Which importance score picks the best cubic operators

Example 1: the molecule C₃H₃NO (SMILES N=CC=C=O) with its C3–C4 bond stretched to 1.95 Å, in the valence orbitals of 6-31G

The molecule C₃H₃NO (SMILES N=CC=C=O, with its heavy atoms numbered from the left), with its C3–C4 bond stretched from 1.30 to 1.95 Å. Its nuclei are fixed at these points, in Å:
N −0.059 −2.559 0
C2 −0.32 −1.331 0
C3 0.633 −0.223 0
C4 0.044 1.636 0
O −0.372 2.717 0
H6 0.928 −2.807 0
H7 −1.368 −1.054 0
H8 1.684 −0.46 0
We keep 26 electrons in 23 localized RHF/6-31G valence orbitals, freeze 10 core electrons and leave out everything beyond the span of the intrinsic atomic orbitals (built on a minimal ANO-RCC basis). Filled in Hartree–Fock: 1 = sp(N), 2 = σ(N–C2), 3 = πz(N–C2), 4 = σ(N–H6), 5 = σ(C2–C3), 6 = σ(C2–H7), 7 = pz(C3), 8 = σ(C3–C4), 9 = σ(C3–H8), 10 = σ(C4–O), 11 = πz(C4–O), 12 = π(C4–O), 13 = sp(O). Empty: 14 = σ*(N–C2), 15 = πz*(N–C2), 16 = σ*(N–H6), 17 = σ*(C2–C3), 18 = σ*(C2–H7), 19 = σ*(C3–C4), 20 = σ*(C3–H8), 21 = σ*(C4–O), 22 = πz*(C4–O), 23 = π*(C4–O).

H is the Hamiltonian in these orbitals, defined by its integrals rounded to doubles, and E₀ is its lowest singlet energy, in this finite basis and not the continuum. Energies are in millihartree, measured from the Hartree–Fock energy, rounded to −244.33696 hartree. Hartree–Fock means the solution that our iterations reach, which need not be the lowest. Bounds are proved, rounding errors included, and other numbers are only computed. The bounds are rounded outwards, and the windows between them come from the printed numbers. A solve can stop short of its optimum, usually by under 0.1 millihartree, so two solves of the same program can differ slightly.

A lower bound L comes from a semidefinite program that writes H − L as a sum of squares, plus terms that vanish at this electron number and spin. The P, Q and G conditions supply the squares O†O in which O is a sum of terms a_p a_q (P), of terms a†_p a†_q (Q), or of terms a†_p a_q and a constant (G). The T2′ condition supplies (C + u)†(C + u) + (C + v)(C + v)†, whose three-body parts cancel. Here C is a sum of cubic terms a†_p a_q a_r, and u and v are sums of single annihilators. We use the doublet part of T2′, in which C has spin ½ and is a sum of terms E_pq a_r, where E_pq = a†_p↑ a_q↑ + a†_p↓ a_q↓. The dual program minimizes the energy over one- and two-electron density matrices that give the vanishing terms a zero mean and no allowed square a negative one. No real state need have these relaxed density matrices. A square's mean is a quadratic form in its coefficients, so each condition says that this form's matrix has no negative eigenvalue. To write it, we normal-order the terms with respect to Hartree–Fock, and count distinct products of spin-orbital operators as orthonormal.

An upper bound comes from a trial state, for which we try two or more choices of orbitals and starting point, suggested by a rough solve with T2′, and keep the most promising. Apart from the bound, we compute the state's second-order perturbation correction, from a random sample of its terms if there are too many to sum.

A selected-CI trial state of about 1 million determinants in localized orbitals gives E₀ ≤ −339.1, and second-order perturbation theory would lower its energy by 2.4. P, Q and G give E₀ ≥ −471.6, so the window between the bounds is 132.5 wide.

The whole T2′ matrix has rows for 23³ = 12167 index triples pqr. It gives E₀ ≥ −349.7, a window of 10.6. We now start from no triples, and add them in batches. In each round every score below proposes the remaining triples that it ranks highest, we solve with each proposal, and we keep the one that gains most. The batches' sizes are drawn at random, first as 2% to 4% of all triples and then as 45% to 90% of those that we have, and rounded to one figure. We stop once we have 97% of the whole matrix's gain, or when the next batch, before rounding, would take us past 70% of its triples. The triples pqr and prq go together, with the larger of their scores. We work out the scores with energies in hartree, and add 10⁻⁷ d_p d_q d_r to break ties. Here d_p is how far the trial state's occupation of p lies from Hartree–Fock's, and Γ_ps,qr = Σ_στ ⟨a†_pσ a†_sτ a_rτ a_qσ⟩ is the two-electron density matrix.
- least change: the least of d_p, d_q and d_r.
- product: d_p d_q d_r.
- occupied indices: how many of p, q and r are occupied in Hartree–Fock.
- integrals: the sum of (pq|sr)² over s ≠ r.
- amplitudes: the sum over s of the squared first-order amplitude (pq|sr)/(|f_p − f_q| + |f_s − f_r|), with f the diagonal of the spin-averaged Fock matrix, when q and r are occupied and p and s empty or the reverse.
- relaxed Γ: the sum of Γ_ps,qr² over s in the present relaxed density matrices, for p and s different from q and r.

In order of the orbitals, d = 0.025, 0.020, 0.072, 0.024, 0.025, 0.023, 0.112, 0.076, 0.024, 0.018, 0.043, 0.066, 0.007, 0.022, 0.079, 0.024, 0.031, 0.023, 0.093, 0.024, 0.022, 0.141, 0.074.

Before trying a change, we find the lowest and the fifth-lowest eigenvalue of the enlarged T2′ matrix at the present relaxed density matrices, in thousandths. A negative eigenvalue is a violation, and any above −0.05 is shown as 0. For each proposal we also give its two highest triples, and its commonest patterns. A pattern such as e†ff says that p is an empty valence orbital and q and r are filled.

Round 1, with a batch of at most 400 triples.
score | highest triples | patterns | lowest eigenvalue | fifth
least change | (22,22,22) (7,22,22) | e†fe 28%, f†fe 24%, e†ee 16% | −26.2 | −14.5
product | (22,22,22) (22,22,7) | e†fe 28%, f†fe 22%, e†ee 15% | −19.4 | −13.4
occupied indices | (7,7,7) (7,8,7) | f†ff 100% | −6.4 | 0
integrals | (13,22,13) (13,23,13) | f†fe 29%, e†fe 22%, f†ff 21% | −15.4 | −10.6
amplitudes | (15,3,3) (3,15,15) | e†ff 52%, f†ee 48% | −27.3 | −9.1
relaxed Γ | (7,22,19) (22,8,7) | e†ff 50%, f†ee 46% | −28.1 | −12.5
Gains (here and below, from the unrounded bounds), largest first: amplitudes 19.2, relaxed Γ 17.2, integrals 11.7, least change 5.1, product 3.3, occupied indices 0.08.
The best proposal makes 399 triples and gives E₀ ≥ −452.5, a window of 113.4.

Round 2, with a batch of at most 200 triples.
score | highest triples | patterns | lowest eigenvalue | fifth
least change | (22,22,22) (22,22,7) | e†fe 36%, e†ee 32%, f†fe 18% | −33.4 | −14.6
product | (22,22,22) (22,22,7) | e†fe 35%, f†fe 26%, e†ee 20% | −32.1 | −12.2
occupied indices | (7,7,7) (7,8,7) | f†ff 100% | −14.3 | −7.8
integrals | (13,22,13) (13,23,13) | f†fe 42%, e†fe 26%, f†ff 21% | −17.7 | −9.5
amplitudes | (22,7,6) (19,4,1) | f†ee 50%, e†ff 50% | −5.7 | −3.8
relaxed Γ | (22,19,7) (5,22,15) | e†ff 42%, f†ee 38%, e†fe 11% | −13.5 | −7.0
Gains, largest first: integrals 23.7, least change 15.2, relaxed Γ 11.5, product 9.9, amplitudes 7.5, occupied indices 7.0.
The best proposal makes 598 triples and gives E₀ ≥ −428.7, a window of 89.6.

Round 3, with a batch of at most 500 triples.
score | highest triples | patterns | lowest eigenvalue | fifth
least change | (22,22,22) (22,22,7) | f†fe 28%, e†fe 26%, f†ff 16% | −31.0 | −19.5
product | (22,22,22) (22,22,7) | e†fe 30%, f†fe 26%, e†ee 17% | −30.2 | −18.8
occupied indices | (7,7,7) (7,8,7) | f†ff 100% | −14.7 | −8.6
integrals | (10,19,10) (5,19,5) | f†ff 30%, f†fe 27%, e†fe 26% | −28.2 | −16.3
amplitudes | (22,7,6) (19,4,1) | e†ff 55%, f†ee 45% | −9.4 | −6.3
relaxed Γ | (5,22,15) (22,8,3) | e†ff 42%, f†ee 41% | −18.7 | −10.9
Gains, largest first: integrals 32.5, product 21.0, relaxed Γ 19.4, least change 19.1, amplitudes 13.9, occupied indices 10.2.
The best proposal makes 1097 triples and gives E₀ ≥ −396.3, a window of 57.2.

Round 4, with a batch of at most 500 triples.
score | highest triples | patterns | lowest eigenvalue | fifth
least change | (19,22,22) (19,22,7) | f†fe 30%, e†fe 25%, f†ff 15% | −11.3 | −7.8
product | (19,22,22) (15,22,22) | e†fe 29%, f†fe 28%, e†ee 13% | −12.6 | −8.0
occupied indices | (8,7,7) (3,7,7) | f†ff 100% | −4.9 | −3.4
integrals | (18,20,18) (19,19,3) | e†fe 32%, f†fe 30%, f†ff 21% | −11.2 | −7.7
amplitudes | (22,7,6) (19,4,1) | e†ff 55%, f†ee 45% | −6.4 | −4.3
relaxed Γ | (22,8,3) (5,22,15) | e†ff 46%, f†ee 43% | −10.4 | −7.0
Gains, largest first: relaxed Γ 16.2, amplitudes 14.9, integrals 13.4, product 10.8, least change 9.1, occupied indices 3.5.
The best proposal makes 1597 triples and gives E₀ ≥ −380.1, a window of 41.0.

Round 5, with a batch of at most 800 triples.
score | highest triples | patterns | lowest eigenvalue | fifth
least change | (19,22,22) (15,22,22) | f†fe 30%, e†fe 27%, f†ff 15% | −10.7 | −8.3
product | (19,22,22) (15,22,22) | e†fe 31%, f†fe 27%, e†ee 19% | −11.1 | −8.0
occupied indices | (8,7,7) (3,7,7) | f†ff 100% | −4.8 | −3.9
integrals | (18,20,18) (19,19,3) | f†fe 33%, e†fe 30%, f†ff 22% | −13.1 | −9.5
amplitudes | (1,16,15) (16,3,1) | e†ff 58%, f†ee 42% | −2.8 | −2.0
relaxed Γ | (12,23,20) (23,12,1) | e†ff 40%, f†ee 35%, e†fe 11% | −10.5 | −6.1
Gains, largest first: integrals 14.7, relaxed Γ 12.7, least change 9.5, product 8.8, amplitudes 7.2, occupied indices 3.8.
The best proposal makes 2396 triples and gives E₀ ≥ −365.4, a window of 26.3.

Round 6, with a batch of at most 1000 triples.
score | highest triples | patterns | lowest eigenvalue | fifth
least change | (15,22,22) (22,15,7) | f†fe 33%, f†ff 22%, e†fe 21% | −6.4 | −3.9
product | (15,22,22) (22,15,7) | e†fe 30%, f†fe 27%, e†ee 16% | −6.7 | −4.3
occupied indices | (3,7,7) (12,7,7) | f†ff 100% | −2.2 | −1.4
integrals | (3,23,3) (2,5,3) | e†fe 32%, f†fe 31%, f†ff 16% | −5.6 | −3.6
amplitudes | (1,16,15) (16,3,1) | e†ff 57%, f†ee 43% | −2.4 | −1.7
relaxed Γ | (12,23,17) (23,12,1) | e†ff 45%, f†ee 39% | −5.4 | −2.9
Gains, largest first: relaxed Γ 8.3, integrals 7.4, amplitudes 6.7, product 5.1, least change 5.0, occupied indices 1.9.
The best proposal makes 3395 triples and gives E₀ ≥ −357.1, a window of 18.0.

Round 7, with a batch of at most 3000 triples.
score | highest triples | patterns | lowest eigenvalue | fifth
least change | (15,22,22) (15,22,19) | f†fe 32%, e†fe 27%, f†ff 18% | −5.5 | −3.8
product | (15,22,22) (12,22,7) | f†fe 31%, e†fe 27%, f†ff 17% | −6.2 | −4.0
occupied indices | (12,7,7) (8,7,3) | f†ff 60%, f†fe 32% | −4.2 | −2.8
integrals | (3,23,3) (2,5,3) | f†fe 35%, e†fe 29%, f†ff 18% | −5.6 | −4.4
amplitudes | (3,18,18) (15,5,2) | e†ff 26%, f†fe 19%, e†fe 19% | −4.9 | −3.8
relaxed Γ | (22,17,15) (23,7,2) | f†fe 27%, e†fe 24%, e†ff 18% | −5.6 | −4.3
Gains, largest first: integrals 6.5, relaxed Γ 5.9, product 4.6, amplitudes 4.6, least change 4.1, occupied indices 3.4.
The best proposal makes 6395 triples and gives E₀ ≥ −350.6, a window of 11.5.

So 53% of the triples gain 121.0 of the possible 121.9, or 99%.

Example 2: the molecule C₂H₂N₂O (SMILES N#CC(N)=O) with its C3–O bond stretched to 1.85 Å, in the valence orbitals of 6-31G

The definitions and methods carry over from above, with every symbol now referring to this example.

The molecule C₂H₂N₂O (SMILES N#CC(N)=O, with its heavy atoms numbered from the left), with its C3–O bond stretched from 1.21 to 1.85 Å. Its nuclei are fixed at these points, in Å:
N1 −0.202 −2.208 0
C2 −0.122 −1.067 0
C3 0.024 0.389 0
N4 −1.168 1.026 0
O 1.675 1.222 0
H6 −2.043 0.531 0
H7 −1.177 2.034 0
We keep 26 electrons in 22 localized RHF/6-31G valence orbitals, freeze 10 core electrons and leave out everything beyond the span of the intrinsic atomic orbitals (built on a minimal ANO-RCC basis). Filled in Hartree–Fock: 1 = sp(N1), 2 = σ(N1–C2), 3 = πz(N1–C2), 4 = π(N1–C2), 5 = σ(C2–C3), 6 = σ(C3–N4), 7 = πz(C3–N4), 8 = σ(C3–O), 9 = σ(N4–H6), 10 = σ(N4–H7), 11 = s(O), 12 = p(O), 13 = pz(O). Empty: 14 = σ*(N1–C2), 15 = πz*(N1–C2), 16 = π*(N1–C2), 17 = σ*(C2–C3), 18 = σ*(C3–N4), 19 = πz*(C3–N4), 20 = σ*(C3–O), 21 = σ*(N4–H6), 22 = σ*(N4–H7).

Energies are in millihartree, measured from the Hartree–Fock energy, rounded to −260.36949 hartree.

A selected-CI trial state of about 500,000 determinants in localized orbitals gives E₀ ≤ −335.5, and second-order perturbation theory would lower its energy by 2.6. P, Q and G give E₀ ≥ −449.6, so the window between the bounds is 114.1 wide.

The whole T2′ matrix has rows for 22³ = 10648 index triples pqr. It gives E₀ ≥ −347.5, a window of 12.0. We now start from no triples, and add them in batches.
- median change: the median of d_p, d_q and d_r.
- occupied annihilators: how many of q and r are occupied in Hartree–Fock.
- discrepancy: the sum over s of the squared difference between the present relaxed Γ_ps,qr and the trial state's.
- eigenvectors: the squared coefficient of the triple in the ten lowest eigenvectors of the whole T2′ matrix at the present relaxed density matrices, each weighted by the size of its eigenvalue, and averaged over pqr and prq.
- random: a random number.

In order of the orbitals, d = 0.011, 0.015, 0.067, 0.070, 0.028, 0.026, 0.040, 0.147, 0.022, 0.021, 0.009, 0.007, 0.215, 0.018, 0.091, 0.071, 0.025, 0.027, 0.234, 0.170, 0.021, 0.021.

Round 1, with a batch of at most 300 triples.
score | highest triples | patterns | lowest eigenvalue | fifth
least change | (19,19,19) (13,19,19) | e†fe 28%, e†ee 21%, f†fe 19% | −38.6 | −15.3
median change | (19,19,19) (13,19,19) | e†fe 26%, f†fe 23%, e†ee 14% | −39.8 | −14.7
occupied annihilators | (19,13,13) (13,13,13) | e†ff 51%, f†ff 49% | 0 | 0
discrepancy | (8,13,8) (13,13,12) | f†ff 40%, e†fe 31%, f†fe 25% | −7.8 | −0.1
eigenvectors | (20,20,13) (13,20,13) | e†fe 25%, e†ee 22%, f†fe 21% | −38.3 | −17.6
random | (2,20,8) (16,20,5) | f†fe 36%, f†ff 24%, e†fe 19% | −0.8 | 0
Gains (here and below, from the unrounded bounds), largest first: eigenvectors 5.2, least change 1.7, median change 1.4, discrepancy 0.46, random 0.02, occupied annihilators 0.01.
The best proposal makes 299 triples and gives E₀ ≥ −444.4, a window of 108.9.

Round 2, with a batch of at most 300 triples.
score | highest triples | patterns | lowest eigenvalue | fifth
least change | (19,13,13) (20,19,19) | f†fe 23%, e†fe 22%, f†ee 16% | −12.0 | −8.8
median change | (20,19,19) (16,19,19) | e†fe 27%, f†fe 21%, f†ee 15% | −9.8 | −5.4
occupied annihilators | (19,13,13) (8,13,13) | e†ff 53%, f†ff 47% | −8.4 | −4.8
discrepancy | (13,13,12) (11,19,11) | f†ff 43%, f†fe 27%, e†fe 21% | −10.2 | −7.3
eigenvectors | (21,21,20) (16,16,16) | e†fe 32%, f†fe 23%, e†ee 19% | −20.1 | −12.0
random | (15,11,4) (7,17,15) | f†fe 30%, f†ff 20%, e†fe 20% | −6.4 | −2.7
Gains, largest first: eigenvectors 13.3, discrepancy 6.2, median change 2.9, least change 2.7, occupied annihilators 2.3, random 2.3.
The best proposal makes 598 triples and gives E₀ ≥ −431.1, a window of 95.6.

Round 3, with a batch of at most 400 triples.
score | highest triples | patterns | lowest eigenvalue | fifth
least change | (19,13,13) (19,20,20) | f†fe 27%, f†ff 18%, e†ff 18% | −9.4 | −6.3
median change | (19,19,16) (4,19,19) | e†fe 24%, f†fe 21%, f†ee 18% | −8.0 | −4.4
occupied annihilators | (19,13,13) (8,13,13) | e†ff 51%, f†ff 49% | −10.1 | −4.1
discrepancy | (13,13,12) (11,19,11) | f†ff 40%, f†fe 25%, e†fe 16% | −12.2 | −6.1
eigenvectors | (1,3,1) (10,22,22) | f†fe 32%, f†ff 20%, e†ee 18% | −16.3 | −11.4
random | (2,10,1) (14,20,2) | f†fe 33%, e†fe 23%, f†ff 21% | −6.2 | −2.5
Gains, largest first: eigenvectors 17.8, discrepancy 11.0, median change 5.4, occupied annihilators 4.9, least change 4.5, random 3.9.
The best proposal makes 998 triples and gives E₀ ≥ −413.3, a window of 77.8.

Round 4, with a batch of at most 700 triples.
score | highest triples | patterns | lowest eigenvalue | fifth
least change | (19,13,13) (19,20,20) | f†fe 26%, f†ff 20%, e†fe 18% | −7.4 | −5.2
median change | (19,19,16) (4,19,19) | f†fe 25%, e†fe 20%, f†ee 16% | −7.0 | −4.7
occupied annihilators | (19,13,13) (8,13,13) | f†ff 51%, e†ff 49% | −7.2 | −4.9
discrepancy | (13,13,4) (12,13,12) | e†ff 29%, f†ff 25%, f†fe 25% | −12.0 | −8.9
eigenvectors | (1,4,1) (8,8,4) | f†fe 36%, e†fe 23%, f†ff 22% | −12.5 | −9.9
random | (21,14,9) (20,22,22) | f†fe 29%, f†ff 20%, e†fe 20% | −4.5 | −2.9
Gains, largest first: discrepancy 22.5, eigenvectors 17.6, least change 7.1, random 7.0, median change 6.9, occupied annihilators 6.7.
The best proposal makes 1698 triples and gives E₀ ≥ −390.7, a window of 55.2.

Round 5, with a batch of at most 1000 triples.
score | highest triples | patterns | lowest eigenvalue | fifth
least change | (19,13,13) (19,20,20) | f†fe 29%, f†ff 22%, e†fe 19% | −7.0 | −5.2
median change | (19,19,16) (4,19,19) | f†fe 25%, e†fe 24%, f†ee 17% | −5.5 | −4.2
occupied annihilators | (19,13,13) (8,13,13) | f†ff 55%, e†ff 45% | −6.6 | −4.0
discrepancy | (14,4,4) (4,14,14) | e†ff 36%, f†ee 26%, f†fe 19% | −9.4 | −6.5
eigenvectors | (17,20,18) (8,17,5) | f†fe 32%, e†fe 29%, f†ff 20% | −10.4 | −7.9
random | (2,13,5) (11,8,3) | f†fe 32%, f†ff 19%, e†fe 19% | −3.9 | −2.5
Gains, largest first: discrepancy 21.6, eigenvectors 17.1, least change 8.6, occupied annihilators 8.1, random 7.1, median change 6.6.
The best proposal makes 2698 triples and gives E₀ ≥ −369.2, a window of 33.7.

Round 6, with a batch of at most 2000 triples.
score | highest triples | patterns | lowest eigenvalue | fifth
least change | (19,13,13) (19,20,20) | f†fe 33%, f†ff 25%, e†fe 21% | −6.8 | −5.2
median change | (19,19,16) (4,19,19) | f†fe 30%, e†fe 24%, f†ff 18% | −6.2 | −4.2
occupied annihilators | (19,13,13) (8,13,13) | f†ff 66%, e†ff 34% | −4.8 | −2.7
discrepancy | (17,2,2) (2,17,17) | f†fe 24%, e†fe 23%, e†ff 22% | −6.9 | −4.9
eigenvectors | (17,16,16) (13,8,8) | f†fe 35%, e†fe 30%, f†ff 20% | −8.2 | −6.5
random | (21,20,11) (8,17,3) | f†fe 32%, e†fe 23%, f†ff 21% | −3.8 | −2.7
Gains, largest first: discrepancy 14.5, eigenvectors 13.8, least change 9.9, median change 9.1, random 7.5, occupied annihilators 6.3.
The best proposal makes 4698 triples and gives E₀ ≥ −354.7, a window of 19.2.

Round 7, with a batch of at most 2000 triples.
score | highest triples | patterns | lowest eigenvalue | fifth
least change | (19,20,20) (13,8,8) | f†fe 32%, e†fe 26%, f†ff 18% | −4.2 | −2.7
median change | (21,19,19) (14,19,19) | f†fe 33%, f†ff 26%, e†fe 21% | −3.6 | −2.7
occupied annihilators | (13,8,8) (16,13,13) | f†ff 73%, e†ff 22% | −1.7 | −1.1
discrepancy | (11,20,13) (11,20,20) | f†fe 29%, e†fe 24%, f†ff 22% | −4.0 | −2.9
eigenvectors | (15,17,5) (6,19,7) | f†fe 35%, e†fe 28%, f†ff 22% | −4.9 | −3.4
random | (3,16,12) (22,21,16) | f†fe 35%, f†ff 22%, e†fe 22% | −2.3 | −1.3
Gains, largest first: eigenvectors 5.7, discrepancy 5.2, least change 4.2, median change 3.4, random 2.7, occupied annihilators 2.4.
The best proposal makes 6697 triples and gives E₀ ≥ −349.0, a window of 13.5.

So 63% of the triples gain 100.6 of the possible 102.1, or 99%.

Example 3: the guanidinium ion with its N1–C–N4–H9 dihedral at 88°, in the valence orbitals of 6-31G

The definitions and methods carry over from above, with every symbol now referring to this example.

The guanidinium ion (CH₆N₃⁺, SMILES NC(N)=[NH2+], with its heavy atoms numbered from the left), turned about its C–N4 bond so that the dihedral N1–C–N4–H9 is 88° (from 0°). Its nuclei are fixed at these points, in Å:
N1 −0.658 −0.943 0.664
C 0 0 0
N3 0.658 0.943 0.664
N4 0 0 −1.328
H5 −1.163 −1.669 0.182
H6 −0.672 −0.964 1.671
H7 0.672 0.964 1.671
H8 1.163 1.669 0.182
H9 0.687 −0.516 −1.853
H10 −0.687 0.516 −1.853
We keep 24 electrons in 22 localized RHF/6-31G valence orbitals, freeze 8 core electrons and leave out everything beyond the span of the intrinsic atomic orbitals (built on a minimal ANO-RCC basis). Filled in Hartree–Fock: 1 = σ(N1–C), 2 = π(N1–C), 3 = σ(N1–H5), 4 = σ(N1–H6), 5 = σ(C–N3), 6 = π(C–N3), 7 = σ(C–N4), 8 = σ(N3–H7), 9 = σ(N3–H8), 10 = p(N4), 11 = σ(N4–H9), 12 = σ(N4–H10). Empty: 13 = σ*(N1–C), 14 = π*(N1–C–N3), 15 = σ*(N1–H5), 16 = σ*(N1–H6), 17 = σ*(C–N3), 18 = σ*(C–N4), 19 = σ*(N3–H7), 20 = σ*(N3–H8), 21 = σ*(N4–H9), 22 = σ*(N4–H10).

Energies are in millihartree, measured from the Hartree–Fock energy, rounded to −204.42255 hartree.

A selected-CI trial state of about 1 million determinants in localized orbitals gives E₀ ≤ −252.8, and second-order perturbation theory would lower its energy by 0.68. P, Q and G give E₀ ≥ −343.9, so the window between the bounds is 91.1 wide.

The whole T2′ matrix has rows for 22³ = 10648 index triples pqr. It gives E₀ ≥ −255.9, a window of 3.1. We now start from no triples, and add them in batches.
- product: d_p d_q d_r.
- occupied annihilators: how many of q and r are occupied in Hartree–Fock.
- integrals: the sum of (pq|sr)² over s ≠ r.
- relaxed Γ: the sum of Γ_ps,qr² over s in the present relaxed density matrices, for p and s different from q and r.
- trial Γ: the sum of Γ_ps,qr² over s in the trial state, for p and s different from q and r.
- discrepancy: the sum over s of the squared difference between the present relaxed Γ_ps,qr and the trial state's.

In order of the orbitals, d = 0.021, 0.033, 0.020, 0.021, 0.021, 0.033, 0.019, 0.021, 0.020, 0.007, 0.020, 0.020, 0.025, 0.065, 0.020, 0.021, 0.025, 0.020, 0.021, 0.020, 0.020, 0.020.

Round 1, with a batch of at most 300 triples.
score | highest triples | patterns | lowest eigenvalue | fifth
least change | (14,14,14) (2,14,14) | f†fe 28%, e†fe 21%, f†ff 17% | −4.9 | −3.7
product | (14,14,14) (2,14,14) | e†fe 31%, f†fe 27%, f†ee 16% | −7.4 | −2.9
occupied annihilators | (14,2,2) (14,6,2) | e†ff 61%, f†ff 39% | −0.8 | 0
integrals | (7,18,7) (18,7,7) | f†fe 33%, f†ff 23%, e†fe 19% | −6.8 | −5.2
relaxed Γ | (2,14,13) (6,17,14) | e†ff 53%, f†ee 47% | −12.6 | −8.9
trial Γ | (8,19,19) (4,16,16) | e†ff 49%, f†ee 45% | −10.3 | −6.9
discrepancy | (5,14,5) (1,14,1) | e†ff 32%, f†ff 31%, f†ee 22% | −6.5 | −1.5
Gains (here and below, from the unrounded bounds), largest first: relaxed Γ 14.8, trial Γ 8.3, integrals 5.9, least change 1.2, discrepancy 0.65, product 0.52, occupied annihilators 0.00.
The best proposal makes 299 triples and gives E₀ ≥ −329.1, a window of 76.3.

Round 2, with a batch of at most 200 triples.
score | highest triples | patterns | lowest eigenvalue | fifth
least change | (14,14,14) (14,14,2) | f†fe 30%, e†fe 28%, f†ff 14% | −7.5 | −4.2
product | (14,14,14) (14,14,2) | e†fe 41%, f†fe 28%, e†ee 14% | −7.6 | −5.4
occupied annihilators | (14,6,2) (14,8,2) | e†ff 60%, f†ff 40% | −5.5 | −3.5
integrals | (7,18,7) (18,18,7) | f†fe 38%, f†ff 29%, e†ee 18% | −6.7 | −4.5
relaxed Γ | (1,17,13) (5,17,13) | e†ff 53%, f†ee 47% | −9.4 | −5.5
trial Γ | (3,15,14) (9,20,14) | f†ee 49%, e†ff 43% | −5.5 | −3.3
discrepancy | (2,10,2) (6,10,6) | f†ff 44%, e†ff 26%, f†fe 14% | −6.9 | −3.8
Gains, largest first: integrals 16.8, relaxed Γ 13.5, trial Γ 10.4, product 7.9, least change 7.7, discrepancy 6.5, occupied annihilators 4.1.
The best proposal makes 499 triples and gives E₀ ≥ −312.3, a window of 59.5.

Round 3, with a batch of at most 400 triples.
score | highest triples | patterns | lowest eigenvalue | fifth
least change | (14,14,14) (14,14,2) | f†fe 28%, e†fe 26%, f†ff 16% | −7.7 | −6.4
product | (14,14,14) (14,14,2) | e†fe 36%, e†ee 30%, f†fe 20% | −8.2 | −5.0
occupied annihilators | (14,6,2) (14,8,2) | e†ff 54%, f†ff 46% | −9.4 | −3.6
integrals | (16,16,3) (19,19,9) | e†fe 34%, f†fe 30%, f†ff 19% | −11.8 | −7.3
relaxed Γ | (9,20,14) (3,15,14) | f†ee 52%, e†ff 44% | −8.5 | −6.3
trial Γ | (3,15,14) (9,20,14) | f†ee 44%, e†ff 43% | −8.0 | −4.7
discrepancy | (2,10,2) (6,10,6) | e†ff 39%, f†ee 28%, f†ff 23% | −10.5 | −6.0
Gains, largest first: relaxed Γ 20.0, trial Γ 17.8, integrals 16.7, discrepancy 16.2, product 10.0, least change 9.9, occupied annihilators 6.4.
The best proposal makes 899 triples and gives E₀ ≥ −292.3, a window of 39.5.

Round 4, with a batch of at most 400 triples.
score | highest triples | patterns | lowest eigenvalue | fifth
least change | (14,14,14) (14,14,2) | e†fe 29%, f†fe 28%, f†ff 16% | −10.0 | −7.9
product | (14,14,14) (14,14,2) | e†fe 40%, e†ee 31%, f†fe 21% | −9.8 | −5.5
occupied annihilators | (14,6,2) (2,2,2) | f†ff 60%, e†ff 40% | −6.3 | −4.2
integrals | (16,16,3) (19,19,9) | e†fe 33%, f†fe 28%, f†ff 21% | −14.6 | −9.9
relaxed Γ | (9,19,18) (3,18,16) | f†ee 55%, e†ff 45% | −3.8 | −2.7
trial Γ | (1,17,14) (5,14,13) | f†ee 38%, e†ff 35%, e†fe 14% | −3.1 | −2.4
discrepancy | (10,14,10) (2,10,2) | f†ee 35%, e†ff 31%, f†ff 22% | −10.6 | −6.3
Gains, largest first: integrals 13.5, trial Γ 8.7, product 7.3, discrepancy 7.1, least change 6.8, relaxed Γ 6.3, occupied annihilators 3.8.
The best proposal makes 1299 triples and gives E₀ ≥ −278.8, a window of 26.0.

Round 5, with a batch of at most 700 triples.
score | highest triples | patterns | lowest eigenvalue | fifth
least change | (2,14,6) (6,14,2) | e†fe 29%, f†fe 28%, e†ee 13% | −3.6 | −2.6
product | (17,14,14) (13,14,14) | e†fe 37%, e†ee 25%, f†fe 21% | −4.3 | −2.8
occupied annihilators | (14,6,2) (6,2,2) | f†ff 58%, e†ff 42% | −3.6 | −2.3
integrals | (18,17,7) (18,13,7) | f†ff 30%, f†fe 28%, e†fe 27% | −4.8 | −4.3
relaxed Γ | (5,17,15) (1,20,13) | f†ee 49%, e†ff 46% | −2.7 | −2.4
trial Γ | (1,17,14) (5,14,13) | e†ff 47%, f†ee 40% | −2.5 | −2.0
discrepancy | (2,10,2) (6,10,6) | e†ff 45%, f†ee 41%, f†ff 11% | −3.4 | −2.9
Gains, largest first: trial Γ 10.2, relaxed Γ 9.4, integrals 8.7, discrepancy 5.7, product 4.8, least change 4.1, occupied annihilators 2.1.
The best proposal makes 1998 triples and gives E₀ ≥ −268.5, a window of 15.7.

Round 6, with a batch of at most 1000 triples.
score | highest triples | patterns | lowest eigenvalue | fifth
least change | (2,14,6) (6,14,2) | f†fe 33%, e†fe 24%, f†ff 22% | −3.7 | −2.6
product | (17,14,14) (13,14,14) | e†fe 36%, f†fe 25%, e†ee 24% | −5.0 | −3.2
occupied annihilators | (14,5,4) (14,8,5) | f†ff 65%, e†ff 35% | −2.4 | −1.9
integrals | (7,8,7) (7,7,4) | e†fe 35%, f†fe 27%, f†ff 24% | −5.3 | −4.9
relaxed Γ | (10,21,14) (10,22,14) | e†ff 54%, f†ee 39% | −3.2 | −1.6
trial Γ | (17,11,7) (18,11,4) | e†ff 38%, f†ee 26%, f†fe 18% | −2.5 | −1.5
discrepancy | (2,10,2) (6,10,6) | e†ff 34%, f†ee 26%, f†fe 20% | −4.8 | −3.6
Gains, largest first: integrals 7.4, trial Γ 4.5, product 4.0, relaxed Γ 3.7, least change 3.6, discrepancy 3.4, occupied annihilators 2.3.
The best proposal makes 2998 triples and gives E₀ ≥ −261.2, a window of 8.4.

Round 7, with a batch of at most 1000 triples.
score | highest triples | patterns | lowest eigenvalue | fifth
least change | (17,2,2) (2,17,17) | f†fe 36%, e†fe 21%, f†ff 21% | −1.4 | −0.7
product | (16,14,14) (19,14,14) | e†fe 34%, f†fe 27%, e†ee 20% | −2.2 | −1.0
occupied annihilators | (14,5,4) (14,8,5) | f†ff 60%, e†ff 40% | −1.4 | −0.7
integrals | (18,17,14) (18,14,13) | f†fe 37%, e†fe 34%, e†ee 14% | −2.1 | −0.9
relaxed Γ | (12,21,13) (11,22,17) | e†ff 57%, f†ee 40% | −0.9 | −0.7
trial Γ | (17,11,7) (18,11,4) | e†ff 43%, f†ee 29%, f†fe 16% | −0.9 | −0.8
discrepancy | (10,21,14) (10,22,14) | e†ff 51%, f†ee 40% | −0.9 | −0.7
Gains, largest first: trial Γ 2.7, relaxed Γ 2.4, discrepancy 2.2, integrals 1.9, occupied annihilators 1.6, product 1.3, least change 1.0.
The best proposal makes 3998 triples and gives E₀ ≥ −258.4, a window of 5.6.

So 38% of the triples gain 85.5 of the possible 88.0, or 97%.